A lower bound worked in full for mercaptoketene (HSCHCO) with its C1–C2–S–H2 dihedral at 180°, (4e, 4o)

The model geometry is C1, with these bond lengths in Å: C1–O 1.16; C1–C2 1.32; C2–S 1.77; C2–H1 1.08; S–H2 1.35. Angles: O–C1–C2 180°, S–C2–C1 116°, H1–C2–C1 121°, H2–S–C2 99°. Dihedrals: H2–S–C2–C1 −97°, H1–C2–S–H2 89°. From there the two halves turn rigidly about C2–S, until the dihedral C1–C2–S–H2 is 180°. H is the Coulomb Hamiltonian of 4 electrons in the 4 natural orbitals of a singlet CASSCF/cc-pVDZ solution, with 17 inner orbitals kept full.

Orbitals (main atomic weights):
1: mixed; O 2p 84%, C2 2p 8%
2: π(C1–O); O 2p 69%, C1 2p 29%
3: π*(C1–O); C1 2p 60%, O 2p 28%
4: π*(C1–O, C1–C2); C1 2p 41%, C2 2p 20%, non-valence 26%

With E_pq = Σ_σ a†_pσ a_qσ, and leaving out the constant energy of the nuclei and inner orbitals, H = Σ h_pq E_pq + ½ Σ (pq|rs)(E_pq E_rs − δ_qr E_ps). The integrals below, rounded to whole millihartrees (mEh), define this finite model, whose lower bounds say nothing about the continuum. Those not related to them by permutation symmetry are zero.
h₁₁ = −2369, h₂₂ = −2359, h₃₃ = −1734, h₄₄ = −1389, h₁₄ = 479, h₂₃ = −452
(11|11) = 670, (22|22) = 618, (33|33) = 603, (44|44) = 521, (11|22) = 580, (11|33) = 546, (11|44) = 554, (22|33) = 587, (22|44) = 507, (33|44) = 512
(12|12) = 27, (13|13) = 16, (14|14) = 158, (23|23) = 181, (24|24) = 14, (34|34) = 19
(11|14) = −198, (11|23) = 163, (12|13) = 15, (12|24) = −8, (12|34) = −19, (13|24) = −14, (13|34) = −9, (14|22) = −139, (14|23) = −133, (14|33) = −119, (14|44) = −122, (22|23) = 137, (23|33) = 95, (23|44) = 87, (24|34) = 4

Enclose its lowest singlet energy E by a trial state and a certificate short enough to check.

Energy bounds are rounded outwards (lower ones down, upper ones up), and floors on eigenvalues and the certificate's constant are rounded down. Gaps come from the printed energies.

The determinant Φ with occupations |2200⟩ has E₀ = 2h₁₁ + 2h₂₂ + (11|11) + (22|22) + 4(11|22) − 2(12|12) = −5902. These orthogonal functions have its spin:
E₃₂E₄₁Φ, with squared norm 4 and coupling to Φ −2(13|24) + 4(14|23) = −504
E₃₂²Φ/2, with coupling to Φ (23|23) = 181, lies −2h₂₂ + 2h₃₃ − (22|22) + (33|33) − 4(11|22) + 4(11|33) + 2(12|12) − 2(13|13) = 1121 above it
E₄₁²Φ/2, with coupling to Φ (14|14) = 158
E₃₁²E₄₂²Φ/4, with coupling to Φ 0
On Φ and these, H − E₀ has the lower triangle [0; −504, 6552; 181, −494, 1121; 158, −494, 0, 1545; 0, −504, 158, 181, 2790]. The coefficients 1, 0.06, −0.13, −0.08, 0.02 give E ≤ −5902 − 69.4455/1.0381 ≤ −5968.89. Full CI, which is numerically exact, gives E ≤ −5970.664, so the correlation energy E₀ − E is 68.664 mEh.

On 4 electrons, H is a sum over pairs of K = (h + h′)/3 + v, where h and h′ act on the pair's two electrons and v is their repulsion. A singlet has on average 3 singlet and 3 triplet pairs. Each costs at least K's lowest eigenvalue for its spin (the D condition). The normalized pair 11 has 2×(−2369)/3 + 670 = −909.3, and 12 has (−2369 − 2359)/3 + 580 ± 27. Here are K's blocks, as rounded lower triangles, each with a floor on its eigenvalues that was proved by exact elimination.
Singlet 11, 14, 22, 23, 33, 44: [−909.3; −54.2, −540.7; 27.0, −11.3, −954.7; 21.2, −33.0, −19.3, −596.3; 16.0, −12.7, 181.0, −78.7, −553.0; 158.0, 53.3, 14.0, 5.7, 19.0, −405.0] ≥ −1028.7
Singlet 12, 13, 24, 34: [−969.0; 27.3, −805.7; 12.7, −152.0, −728.3; −147.0, 31.7, −59.7, −510.0] ≥ −1020.1
Triplet 12, 13, 24, 34: [−1023.0; −2.7, −837.7; −28.7, 114.0, −756.3; 119.0, −49.7, −67.7, −548.0] ≥ −1052.8
Triplet 14, 23: [−856.7; −5.0, −958.3] ≥ −958.6
So E ≥ −3×1028.7 − 3×1052.8 = −6244.5, a gap of 399% of the correlation energy.

Holes give the Q condition. The full shell has the Fock elements F₁₁ = −2369 + 670 + 2×580 − 27 + 2×546 − 16 + 2×554 − 158 = 1460, F₂₂ = −2359 + 618 + 2×580 − 27 + 2×587 − 181 + 2×507 − 14 = 1385, F₃₃ = −1734 + 603 + 2×546 − 16 + 2×587 − 181 + 2×512 − 19 = 1943, F₄₄ = −1389 + 521 + 2×554 − 158 + 2×507 − 14 + 2×512 − 19 = 2087, F₁₄ = −340 and F₂₃ = 261, and the energy tr(h + F) = −976. Its 4 holes have −F for h and the same repulsion, and form 3 singlet and 3 triplet pairs.
Singlet 11, 14, 22, 23, 33, 44: [−303.3; −119.7, −470.3; 27.0, −11.3, −305.3; 21.2, −33.0, 70.7, −341.3; 16.0, −12.7, 181.0, 11.3, −692.3; 158.0, −12.3, 14.0, 5.7, 19.0, −870.3] ≥ −913.3
Singlet 12, 13, 24, 34: [−341.3; 91.0, −572.3; −33.7, −152.0, −636.3; −147.0, −14.7, 4.0, −812.3] ≥ −854.9
Triplet 12, 13, 24, 34: [−395.3; 61.0, −604.3; 17.7, 114.0, −664.3; 119.0, −3.3, −4.0, −850.3] ≥ −880.8
Triplet 14, 23: [−786.3; −5.0, −703.3] ≥ −786.7
So E ≥ −976 − 3×913.3 − 3×880.8 = −6358.3, a gap of 565%.

Subtracting squares first does better. Let γ_pq = ⟨E_pq⟩ and Γ_pq,rs = Σ_στ ⟨a†_pσ a†_qτ a_sτ a_rσ⟩ = Γ_qp,sr = Γ_rs,pq in a real state, so that ⟨H⟩ = Σ h_pq γ_pq + ½ Σ (pr|qs) Γ_pq,rs. ‖B‖² is ⟨B†B⟩ summed over any spin components, and P†_pq = a†_p↑a†_q↓ + a†_q↑a†_p↓ (one term if p = q).
s₁ = ‖E₂₃ − 0.88E₁₄ + 0.25E₃₂ − 0.21E₄₁‖² = 0.0441γ₁₁ + 0.0625γ₂₂ + γ₃₃ + 0.7744γ₄₄ + 0.8185Γ₁₄,₄₁ + 1.0625Γ₂₃,₃₂ + 0.3696Γ₁₁,₄₄ − 0.86Γ₁₂,₄₃ − 1.865Γ₁₃,₄₂ + 0.5Γ₂₂,₃₃
s₂ = ‖P†₁₁ − 0.21P†₁₄ + 0.08P†₄₄‖² = 1.0946 − 1.0441γ₁₁ − 0.0505γ₄₄ + 0.4536γ₁₄ + 0.5Γ₁₁,₁₁ + 0.0441Γ₁₄,₁₄ + 0.0441Γ₁₄,₄₁ + 0.0032Γ₄₄,₄₄ − 0.42Γ₁₁,₁₄ + 0.08Γ₁₁,₄₄ − 0.0336Γ₁₄,₄₄
s₃ = ‖P†₁₂ + 0.22P†₁₃ − 0.11P†₃₄‖² = 2.121 − 1.0484γ₁₁ − γ₂₂ − 0.0605γ₃₃ − 0.0121γ₄₄ + 0.0484γ₁₄ − 0.44γ₂₃ + Γ₁₂,₁₂ + Γ₁₂,₂₁ + 0.0484Γ₁₃,₁₃ + 0.0484Γ₁₃,₃₁ + 0.0121Γ₃₄,₃₄ + 0.0121Γ₃₄,₄₃ + 0.44Γ₁₂,₁₃ + 0.44Γ₁₂,₃₁ − 0.22Γ₁₂,₃₄ − 0.22Γ₁₂,₄₃ − 0.0484Γ₁₃,₃₄ − 0.0484Γ₁₃,₄₃
s₄ = ‖P†₂₂ + 0.16P†₃₃ + 0.14P†₁₁ − 0.06P†₁₄‖² = 1.0524 − 0.0232γ₁₁ − γ₂₂ − 0.0256γ₃₃ − 0.0036γ₄₄ + 0.0168γ₁₄ + 0.0098Γ₁₁,₁₁ + 0.0036Γ₁₄,₁₄ + 0.0036Γ₁₄,₄₁ + 0.5Γ₂₂,₂₂ + 0.0128Γ₃₃,₃₃ − 0.0168Γ₁₁,₁₄ + 0.14Γ₁₁,₂₂ + 0.0224Γ₁₁,₃₃ − 0.12Γ₁₄,₂₂ − 0.0192Γ₁₄,₃₃ + 0.16Γ₂₂,₃₃
s₅ = ‖E₃₄ − 0.87E₁₃ − 0.84E₂₁ + 0.83E₂₄‖² = 0.7056γ₁₁ + 0.7569γ₃₃ + 1.6889γ₄₄ − 1.3944γ₁₄ + 0.7056Γ₁₂,₂₁ + 0.7569Γ₁₃,₃₁ + 0.6889Γ₂₄,₄₂ + Γ₃₄,₄₃ + 1.4616Γ₁₁,₂₃ − 1.3944Γ₁₂,₂₄ − 1.68Γ₁₃,₂₄ − 1.4442Γ₁₄,₃₂ − 1.74Γ₁₄,₃₃ + 1.66Γ₂₄,₄₃
s₆ = ‖E₁₃ − 0.7E₂₁ + 0.68E₃₄ − 0.47E₂₄‖² = 0.49γ₁₁ + γ₃₃ + 0.6833γ₄₄ + 0.658γ₁₄ + 0.49Γ₁₂,₂₁ + Γ₁₃,₃₁ + 0.2209Γ₂₄,₄₂ + 0.4624Γ₃₄,₄₃ − 1.4Γ₁₁,₂₃ + 0.658Γ₁₂,₂₄ − 0.952Γ₁₃,₂₄ − 0.94Γ₁₄,₃₂ + 1.36Γ₁₄,₃₃ − 0.6392Γ₂₄,₄₃
s₇ = ‖E₁₄ + 0.21E₃₃ − 0.12E₃₂ + 0.1E₄₁‖² = 0.01γ₁₁ + 0.0144γ₂₂ + 0.0441γ₃₃ + γ₄₄ − 0.0504γ₂₃ + 1.01Γ₁₄,₄₁ + 0.0144Γ₂₃,₃₂ + 0.0441Γ₃₃,₃₃ + 0.2Γ₁₁,₄₄ − 0.24Γ₁₂,₄₃ − 0.024Γ₁₃,₄₂ + 0.462Γ₁₃,₄₃ − 0.0504Γ₂₃,₃₃
s₈ = ‖E₂₄ + 0.68E₁₃ + 0.4E₂₁ + 0.09E₃₄‖² = 0.16γ₁₁ + 0.4624γ₃₃ + 1.0081γ₄₄ + 0.8γ₁₄ + 0.16Γ₁₂,₂₁ + 0.4624Γ₁₃,₃₁ + Γ₂₄,₄₂ + 0.0081Γ₃₄,₄₃ + 0.544Γ₁₁,₂₃ + 0.8Γ₁₂,₂₄ + 0.072Γ₁₃,₂₄ + 1.36Γ₁₄,₃₂ + 0.1224Γ₁₄,₃₃ + 0.18Γ₂₄,₄₃
s₉ = ‖E₂₃ + 0.14E₃₂ − 0.12E₄₁ + 0.03E₁₁‖² = 0.0153γ₁₁ + 0.0196γ₂₂ + γ₃₃ + 0.0009Γ₁₁,₁₁ + 0.0144Γ₁₄,₄₁ + 1.0196Γ₂₃,₃₂ − 0.0072Γ₁₁,₁₄ + 0.0684Γ₁₂,₁₃ − 0.24Γ₁₂,₄₃ − 0.0336Γ₁₃,₄₂ + 0.28Γ₂₂,₃₃
s₁₀ = ‖P†₁₁ − 0.43P†₁₄ − 0.17P†₂₂ + 0.04P†₃₃‖² = 1.4003 − 1.1849γ₁₁ − 0.0289γ₂₂ − 0.0016γ₃₃ − 0.1849γ₄₄ + 0.86γ₁₄ + 0.5Γ₁₁,₁₁ + 0.1849Γ₁₄,₁₄ + 0.1849Γ₁₄,₄₁ + 0.01445Γ₂₂,₂₂ + 0.0008Γ₃₃,₃₃ − 0.86Γ₁₁,₁₄ − 0.17Γ₁₁,₂₂ + 0.04Γ₁₁,₃₃ + 0.1462Γ₁₄,₂₂ − 0.0344Γ₁₄,₃₃ − 0.0068Γ₂₂,₃₃

In ⟨H⟩ − 189s₁ − 250.3s₂ − 69.8s₃ − 185s₄ − 44.3s₅ − 32s₆ − 197s₇ − 27s₈ − 111s₉ − 11s₁₀, these coefficients change:
constant: −1.0946×250.3 − 2.121×69.8 − 1.0524×185 − 1.4003×11 ≥ −632.13
γ₁₁: −2369 − 0.0441×189 + 1.0441×250.3 + 1.0484×69.8 + 0.0232×185 − 0.7056×44.3 − 0.49×32 − 0.01×197 − 0.16×27 − 0.0153×111 + 1.1849×11 ≈ −2080.42
γ₂₂: −2359 − 0.0625×189 + 69.8 + 185 − 0.0144×197 − 0.0196×111 + 0.0289×11 ≈ −2120.71
γ₃₃: −1734 − 189 + 0.0605×69.8 + 0.0256×185 − 0.7569×44.3 − 32 − 0.0441×197 − 0.4624×27 − 111 + 0.0016×11 ≈ −2111.73
γ₄₄: −1389 − 0.7744×189 + 0.0505×250.3 + 0.0121×69.8 + 0.0036×185 − 1.6889×44.3 − 0.6833×32 − 197 − 1.0081×27 + 0.1849×11 ≈ −1840.08
γ₁₄: 958 − 0.4536×250.3 − 0.0484×69.8 − 0.0168×185 + 1.3944×44.3 − 0.658×32 − 0.8×27 − 0.86×11 ≈ 847.63
γ₂₃: −904 + 0.44×69.8 + 0.0504×197 ≈ −863.36
Γ₁₁,₁₁: 335 − 0.5×250.3 − 0.0098×185 − 0.0009×111 − 0.5×11 ≈ 202.44
Γ₁₂,₁₂: 580 − 69.8 = 510.2
Γ₁₂,₂₁: 27 − 69.8 − 0.7056×44.3 − 0.49×32 − 0.16×27 ≈ −94.06
Γ₁₃,₁₃: 546 − 0.0484×69.8 ≈ 542.62
Γ₁₃,₃₁: 16 − 0.0484×69.8 − 0.7569×44.3 − 32 − 0.4624×27 ≈ −65.39
Γ₁₄,₁₄: 554 − 0.0441×250.3 − 0.0036×185 − 0.1849×11 ≈ 540.26
Γ₁₄,₄₁: 158 − 0.8185×189 − 0.0441×250.3 − 0.0036×185 − 1.01×197 − 0.0144×111 − 0.1849×11 ≈ −211
Γ₂₂,₂₂: 309 − 0.5×185 − 0.01445×11 ≈ 216.34
Γ₂₃,₃₂: 181 − 1.0625×189 − 0.0144×197 − 1.0196×111 ≈ −135.82
Γ₂₄,₄₂: 14 − 0.6889×44.3 − 0.2209×32 − 27 ≈ −50.59
Γ₃₃,₃₃: 301.5 − 0.0128×185 − 0.0441×197 − 0.0008×11 ≈ 290.44
Γ₃₄,₃₄: 512 − 0.0121×69.8 ≈ 511.16
Γ₃₄,₄₃: 19 − 0.0121×69.8 − 44.3 − 0.4624×32 − 0.0081×27 ≈ −41.16
Γ₄₄,₄₄: 260.5 − 0.0032×250.3 ≈ 259.7
Γ₁₁,₁₄: −396 + 0.42×250.3 + 0.0168×185 + 0.0072×111 + 0.86×11 ≈ −277.51
Γ₁₁,₂₂: 27 − 0.14×185 + 0.17×11 = 2.97
Γ₁₁,₂₃: 30 − 1.4616×44.3 + 1.4×32 − 0.544×27 ≈ −4.64
Γ₁₁,₃₃: 16 − 0.0224×185 − 0.04×11 ≈ 11.42
Γ₁₁,₄₄: 158 − 0.3696×189 − 0.08×250.3 − 0.2×197 ≈ 28.72
Γ₁₂,₁₃: 326 − 0.44×69.8 − 0.0684×111 ≈ 287.7
Γ₁₂,₂₄: −16 + 1.3944×44.3 − 0.658×32 − 0.8×27 ≈ 3.12
Γ₁₂,₃₁: 30 − 0.44×69.8 ≈ −0.71
Γ₁₂,₃₄: −28 + 0.22×69.8 ≈ −12.64
Γ₁₂,₄₃: −266 + 0.86×189 + 0.22×69.8 + 0.24×197 + 0.24×111 ≈ −14.18
Γ₁₃,₂₄: −38 + 1.68×44.3 + 0.952×32 − 0.072×27 ≈ 64.94
Γ₁₃,₃₄: −18 + 0.0484×69.8 ≈ −14.62
Γ₁₃,₄₂: −266 + 1.865×189 + 0.024×197 + 0.0336×111 ≈ 94.94
Γ₁₃,₄₃: −238 + 0.0484×69.8 − 0.462×197 ≈ −325.64
Γ₁₄,₂₂: −16 + 0.12×185 − 0.1462×11 ≈ 4.59
Γ₁₄,₃₂: −28 + 1.4442×44.3 + 0.94×32 − 1.36×27 ≈ 29.34
Γ₁₄,₃₃: −18 + 0.0192×185 + 1.74×44.3 − 1.36×32 − 0.1224×27 + 0.0344×11 ≈ 16.19
Γ₁₄,₄₄: −244 + 0.0336×250.3 ≈ −235.59
Γ₂₂,₃₃: 181 − 0.5×189 − 0.16×185 − 0.28×111 + 0.0068×11 ≈ 25.89
Γ₂₃,₃₃: 190 + 0.0504×197 ≈ 199.93
Γ₂₄,₄₃: 8 − 1.66×44.3 + 0.6392×32 − 0.18×27 ≈ −49.94
Sharing each, unrounded, among its equal moments gives new integrals, and a new K.
Singlet 11, 14, 22, 23, 33, 44: [−982.07; 3.56, −977.57; 2.97, 3.25, −981.12; −3.28, −4.33, −9.75, −959.64; 11.42, 11.45, 25.89, −62.12, −826.95; 28.72, 33.20, 14.00, 5.66, 19.00, −707.32] ≥ −985.80
Singlet 12, 13, 24, 34: [−984.23; −0.40, −920.15; 3.83, 79.94, −863.85; −13.41, −28.86, −81.87, −847.27] ≥ −985.78
Triplet 12, 13, 24, 34: [−796.12; 0.31, −789.37; −0.71, −15.00, −762.68; 0.77, 14.23, −31.92, −764.95] ≥ −796.15
Triplet 14, 23: [−555.57; −33.67, −687.99] ≥ −696.06
So E ≥ −632.13 − 3×985.80 − 3×796.15 = −5977.98, a gap of 11%, and with the short trial state −5977.98 ≤ E ≤ −5968.89.

What each square buys, with the weights optimized afresh each time:
square | E ≥ with those up to it | E ≥ with all but it
s₁ | −6094.6 | −6122.7
s₂ | −6085.3 | −6045.6
s₃ | −6044.6 | −6043.0
s₄ | −6027.1 | −6029.8
s₅ | −6020.3 | −6009.2
s₆ | −6012.0 | −5999.9
s₇ | −5996.4 | −6003.6
s₈ | −5991.6 | −5992.3
s₉ | −5978.8 | −5991.6
s₁₀ | −5977.8 | −5978.8

A semidefinite program over all squares of aa, a†a† and a†a (DQG) certifies −5972.265 (a gap of 2.3%, in 0.02 s). Adding T1 and T2′, the sums of two squares of cubic operators whose three-electron terms cancel, gives −5970.912 (a gap of 0.36%, in 0.07 s).